A moment bootstrap for the Kondo lattice model on the kagome lattice at n = 1

Spin-½ electrons move on an infinite two-dimensional lattice with sites A, B and C in each cell. Each site i also has a localized spin ½, labelled i′. Each cell's bonds, with the far end's cell offset in brackets, are A–B, A–C, B–C, B–A(1,0), C–A(0,1), B–C(1,−1). Each site has four bonds.

  H = −Σ_bonds t T_ij + Σ_sites J_K S_i·S_i′,

with T_ij = Σ_σ (c†_iσ c_jσ + h.c.), n_i = n_i↑ + n_i↓ and S_i the spin at i. Here t = 1 and J_K = −2. There is n = 1 electron per site, and e is the ground-state energy per site. Which families of operators raise the lower bound on e most?

Bounds on e are rounded outwards (lower ones down, upper ones up). Gaps and percentages come from the rounded bounds.

For any operators O_a, the matrix ⟨O_a† O_b⟩ is positive semidefinite. The expectation values (moments) of a ground state averaged over the symmetries of H obey this. So the least energy of all symmetric moments that do, and that have the given density, is a lower bound, which a sum of squares certifies. Sites are named by position, so B10 is site B of cell (1,0). The equation of motion
  [c↑(A11), H] = −[c↑(B01) + c↑(C10) + c↑(B11) + c↑(C11)] − (S(A11′)·σ c(A11))↑
suggests which O to try, with σ the Pauli matrices.

Positive density matrices on single bonds, kept throughout, give e ≥ −4.0746. At that optimum the amplitudes g = ⟨c†_i↑ c_j↑⟩ around the unprimed orbital of a site have Σg² = 4 × 0.4926² ≈ 0.971, above Pauli's limit ⟨n↑⟩(1 − ⟨n↑⟩) = 0.500 × 0.500 ≈ 0.250. Operators are taken from windows: those of radius 0 to 2, counted in bonds, around the site A00 hold 1, 5 and 13 sites. Taking as O every c_i and c†_i in the largest window gives −2.2744. That optimum has Σg² = 4 × 0.2264² ≈ 0.205. The orbital is empty, spin up, spin down or doubly occupied with probabilities 0.036, 0.464, 0.464 and 0.036, for which Cauchy–Schwarz allows 0.464(√0.036 + √0.036)² ≈ 0.067, so no state has these moments. Adding b_iσ = (2n_i,−σ − 1)c_iσ and S_i′ c_i gives −1.9741. With windows of radius 0, 1 and 2 this bound is −4.0746, −2.1267 and −1.9741.

Upper bounds come from trial states. Uncorrelated sites, filled at random so as to minimize just the on-site terms, have energy −0.5. A Fermi sea among frozen local spins (hardly any net spin) gives e ≤ −1.7887. Separate strips holding 5/6 of the bonds, in matrix-product states of bond dimension 50, give e ≤ −1.6623. A gap is the distance from a lower bound to −1.7887, relative to the energy −0.5 + 1.7887 = 1.2887 gained over the uncorrelated sites.

Each round now tries every remaining family and keeps the best. One-site operators fill the window of radius 2, and the others that of radius 1, which has 6 bonds. Here a pair i, j is a bond; a triple i, j, k is any three connected sites; l is two bonds from i; ñ_i = n_i − 1. Adjoints and all spin components are included, and an index may be primed. A ground state also has ⟨[H, O]⟩ = 0, which is tried for number-conserving O of low degree whose equation needs no new moments. Each entry is the rise of the rounded lower bound, in percent of the distance 0.1854 from −1.9741 to the upper bound, and 0 stands for anything under 0.05.
family | new moments at first | round 1 | round 2 | round 3 | round 4
{n_i, n_i², S_i S_i′, S_i, c†_i c_j} | 181 | 0.1 | 0 | 0 | 0
{c_i c_i, c_i c_j} | 29 | 0 | 0 | 0 | 0
ñ_i c_j | 73 | 0.1 | 0.1 | 0.1 | 0
S_i c_j | 229 | 11.4 | kept | kept | kept
c†_i c_j c_j | 74 | 0 | 0.1 | 0.1 | 0
S_i S_j | 105 | 0 | 0.7 | kept | kept
ñ_i ñ_j | 7 | 0 | 0 | 0 | 0
S_i b_j | 233 | 1.1 | 0.1 | 0.1 | 0.2
c†_i c_j c_k | 372 | 0 | 0 | 0 | 0
c_i c_j c_k | 54 | 0 | 0 | 0 | 0
S_i c_l | 225 | 0 | 0.3 | 0.1 | 0.1
⟨[H, O]⟩ = 0 | 0 | 0.1 | 0.1 | 0.2 | kept
Once S_i c_j is in, the gain from S_i S_j grows from 0% to 0.7%.

In the ladder each row adds to those above it. The last columns are some uncertified means at one optimum. Sums and limits use their unrounded values.
added | moments | largest matrix | seconds for this solve alone | lower bound | gap | S_i·S_i′ | T_ij | Σg² | its Cauchy–Schwarz limit
bonds only | 36 | 10 | <0.1 | −4.0746 | 177% | 0.067 | 1.970 | 0.971 | 0.250
c_i | 45 | 13 | <0.1 | −2.2744 | 38% | 0.232 | 0.905 | 0.205 | 0.067
{b_i, S_i′ c_i} | 105 | 39 | 0.1 | −1.9741 | 14% | 0.129 | 0.858 | 0.184 | 0.245
S_i c_j | 334 | 63 | 0.4 | −1.9529 | 13% | 0.114 | 0.862 | 0.186 | 0.248
S_i S_j | 433 | 63 | 0.6 | −1.9516 | 13% | 0.113 | 0.863 | 0.186 | 0.248
⟨[H, O]⟩ = 0 | 433 | 63 | 0.5 | −1.9513 | 13% | 0.110 | 0.866 | 0.187 | 0.248
S_i b_j | 746 | 87 | 2 | −1.9510 | 13% | 0.109 | 0.866 | 0.188 | 0.248
all the others at once | 2088 | 163 | 16 | −1.9498 | 13% | 0.107 | 0.867 | 0.188 | 0.248
A spin with four neighbours has Σ_j S_i·S_j ≥ −1.5. In the row 'c_i', the unprimed orbital of a site holds a spin with probability 0.928, which allows −1.392, yet the sum is −1.893. The later rows respect this to 0.01 on that orbital.

From the bound −1.9510 after round 4, leaving out {b_i, S_i′ c_i} costs 0.2321; c_i costs 0.1815; S_i c_j costs 0.0207; S_i S_j costs 0.0014; ⟨[H, O]⟩ = 0 costs 0.0004; S_i b_j costs 0.0003.

The gap 0.1611 of the best bound splits among the terms of H by the difference of their uncertified means:
term | coefficient per site | mean in the bound | in the best trial state | part of the gap
S_i·S_i′ | −2 | 0.1074 | 0.0605 | 0.094
T_ij | −2 | 0.8675 | 0.8339 | 0.067

Result: −1.9498 ≤ e ≤ −1.7887, a gap of 13%.